Second-order bounds on the π population of C2 in norharmane

Norharmane, C₁₁H₈N₂, has the SMILES c1ccc2c(c1)[nH]c1cnccc12, whose order numbers its heavy atoms. It is held planar, with these (y, z) in Å: C1 (0.30, −3.22), C2 (−1.06, −2.85), C3 (−1.44, −1.51), C4 (−0.44, −0.53), C5 (0.93, −0.92), C6 (1.31, −2.26), N7 (1.71, 0.22), C8 (0.90, 1.34), C9 (1.21, 2.71), N10 (0.25, 3.64), C11 (−1.03, 3.24), C12 (−1.45, 1.91), C13 (−0.46, 0.92). Hydrogens lie on the outer bisectors, with C–H = 1.09 Å and N–H = 1.01 Å. Ĥ is the Coulomb Hamiltonian of 8 of its 14 valence π electrons (80 electrons in all are frozen) in 8 orbitals: π₄² π₅² π₆² π₇² of Hartree–Fock (RHF) in 6-31G, and the lowest 4 of the 6 virtual π combinations closest to the STO-3G space. Its rounded integrals define a finite-basis problem, not the continuum one. Energies are in Eh, with totals counted from E(RHF) = −529.913 Eh. The Fock levels are π₄ −0.408 (25% on C13), π₅ −0.353 (15% each on C12 and C3), π₆ −0.308 (20% on C1), π₇ −0.292 (21% on N7), π₈ 0.158 (16% on N10), π₉ 0.211 (17% each on C11 and C8), π₁₀ 0.254 and π₁₁ 0.267 (22% on C1). Percentages are uncertified weights of orbitals on atoms and, below, of vectors in excitations i → a of the RHF determinant (only the largest are listed).

ψ is the lowest of 1764 ¹A′ states (in Cs), and A is the π population of C2, the number of electrons in its atomic orbital. Operators are projected on these states. Atomic orbitals are the valence STO-3G functions, projected on all valence π orbitals, inactive ones included, and Löwdin-orthogonalized. Enclose ⟨A⟩ in ψ with a width quadratic in the error of the trial states φ: configuration interaction truncated by excitation rank. A sharp floor under the second level may be used. Bounds are rounded outwards. Widths are taken from the printed bounds; other table entries, intermediate steps and diagnostics use unrounded values.

As exceptions, shares of the width and ratios quoted in the text come from the printed numbers. The bound s on the sine of φ's angle to ψ is rounded up.

The one-electron matrix of A has the rounded eigenvalues 0 (×7), 0.649, and the frozen electrons add 0.404. Filling the unrounded ones from either end with 4 pairs gives A₋ = 0.4 ≤ A ≤ A₊ = 1.71. The second ¹A′ level (68% π₇ → π₈), rounded down, is β = 0.216. A verified Cholesky factorization of Ĥ − β plus a rank-one term proves that only ψ lies below it (this step needs the whole matrix, and is not timed below). Let E and a be the means in φ, r = (Ĥ − E)φ, σ = ‖r‖ and f = (A − a)φ. By Temple and Eckart, the sine of φ's angle to ψ is at most s = σ/√(σ² + (β − E)²).

For x ⊥ φ, subtracting [Ĥ, |x⟩⟨φ| − |φ⟩⟨x|] from A leaves ⟨A⟩ unchanged since ψ is an eigenstate (the hypervirial theorem). In φ, the mean becomes a′ = a − 2⟨r, x⟩ and the spread ρ = ‖f − Kx‖, where K is Ĥ − E projected off φ. Splitting ψ along and across φ then puts ⟨A⟩ between a′ ∓ 2sρ + s²(A∓ − a′ ∓ 2σ‖x‖), and solving Kx ≈ f removes the term linear in s.

CISDTQ5 has E = −0.0652 and σ = 0.01313, so s = 0.01313/√(0.01313² + 0.2812²) ≈ 0.0467. It has a = 1.04152, ‖f‖ = 0.4116 and ⟨r, f⟩ = −5.80×10⁻⁶. On f, K has mean 0.41516 and root mean square 0.42325, so the best multiple is x = (0.41516/0.42325²) f = 2.32 f, with ρ = 0.4116×√(1 − (0.41516/0.42325)²) ≈ 0.0801. With x minimizing ρ among m vectors f, Kf, …:
m | ms | ρ | ‖x‖ | a′ | 2sρ | lower | upper
0 | – | 0.412 | 0 | 1.04152 | 0.0384 | 1.001 | 1.082
1 | 8 | 0.0801 | 0.954 | 1.04155 | 0.00748 | 1.032 | 1.051
2 | 14 | 0.0363 | 1.01 | 1.04153 | 0.00339 | 1.0366 | 1.0465
4 | 21 | 0.00986 | 1.03 | 1.04152 | 0.000921 | 1.0391 | 1.0440
8 | 30 | 0.000824 | 1.03 | 1.04152 | 7.69×10⁻⁵ | 1.0399 | 1.0432
16 | 43 | 6.84×10⁻⁶ | 1.03 | 1.04152 | 6.38×10⁻⁷ | 1.0400 | 1.0431

At m = 8 the bounds are 1.04152 − 7.69×10⁻⁵ − 0.00218×(0.642 + 0.027) and 1.04152 + 7.69×10⁻⁵ + 0.00218×(0.668 + 0.027). The two terms in ρ are then 4.7% of the width, against 95% at m = 0. The last x is 22% π₇ → π₉, 17% π₇ → π₁₀ and 13% π₅ → π₁₀, and its largest contributions to a′ − a are −1.9×10⁻⁶ (π₄² π₅ π₆² π₇ → π₈² π₉ π₁₀ π₁₁²), −1.7×10⁻⁶ (π₄ π₅² π₆ π₇² → π₈² π₉² π₁₀ π₁₁) and −1.4×10⁻⁶ (π₅² π₆² π₇² → π₈² π₉² π₁₀²).

Diagonalization gives 1.041518, from which these errors are counted. Each row uses the first m within 15% of its best width (before clipping to A's range), and the last column divides its width by 0.00974, the distance from RHF's 1.05126 to the uncertified true 1.04152 (A₋ or A₊ marks a bound no better than that):
φ | dimension | σ | s | error of a | of the last a′ | width at m = 0 | m used | lower | upper | relative width
RHF | 1 | 0.225 | 0.721 | 0.0097 | −0.0037 | 1.3 | 2 | A₋ | A₊ | 130
CISD | 153 | 0.0742 | 0.259 | 0.0025 | −0.00013 | 0.53 | 4 | 0.98 | 1.11 | 13
CISDT | 569 | 0.0719 | 0.251 | 0.00058 | −1.3×10⁻⁵ | 0.51 | 4 | 0.98 | 1.11 | 13
CISDTQ | 1195 | 0.0142 | 0.0507 | 0.00012 | −5.1×10⁻⁶ | 0.088 | 8 | 1.0397 | 1.0434 | 0.38
CISDTQ5 | 1611 | 0.0131 | 0.0467 | 3.7×10⁻⁶ | 2.0×10⁻⁸ | 0.081 | 8 | 1.0399 | 1.0432 | 0.34
CISDTQ56 | 1747 | 0.00145 | 0.00517 | 1.8×10⁻⁶ | −5.9×10⁻⁸ | 0.0086 | 16 | 1.041501 | 1.041537 | 0.0037

From CISD to CISDTQ56, s falls 50-fold, the plain width 62-fold and the corrected one 3600-fold. The RHF value, 1.0512612, is first excluded by CISDTQ, and CISDTQ56 proves that correlation in this space lowers ⟨A⟩ by 0.009724 to 0.009761. Of the uncertified shift, −0.00974, changes of occupation (chiefly π₅ −0.043, π₆ −0.052, π₇ −0.047, π₈ +0.057 and π₉ +0.046) supply −0.00160. The other −0.00814 is off-diagonal, A_pq times the density matrix, with its largest terms from π₇–π₁₀ (2×0.139×(−0.0131) ≈ −0.0036), π₇–π₉ (2×0.131×(−0.00880) ≈ −0.0023) and π₅–π₁₀ (2×0.125×(−0.00562) ≈ −0.0014).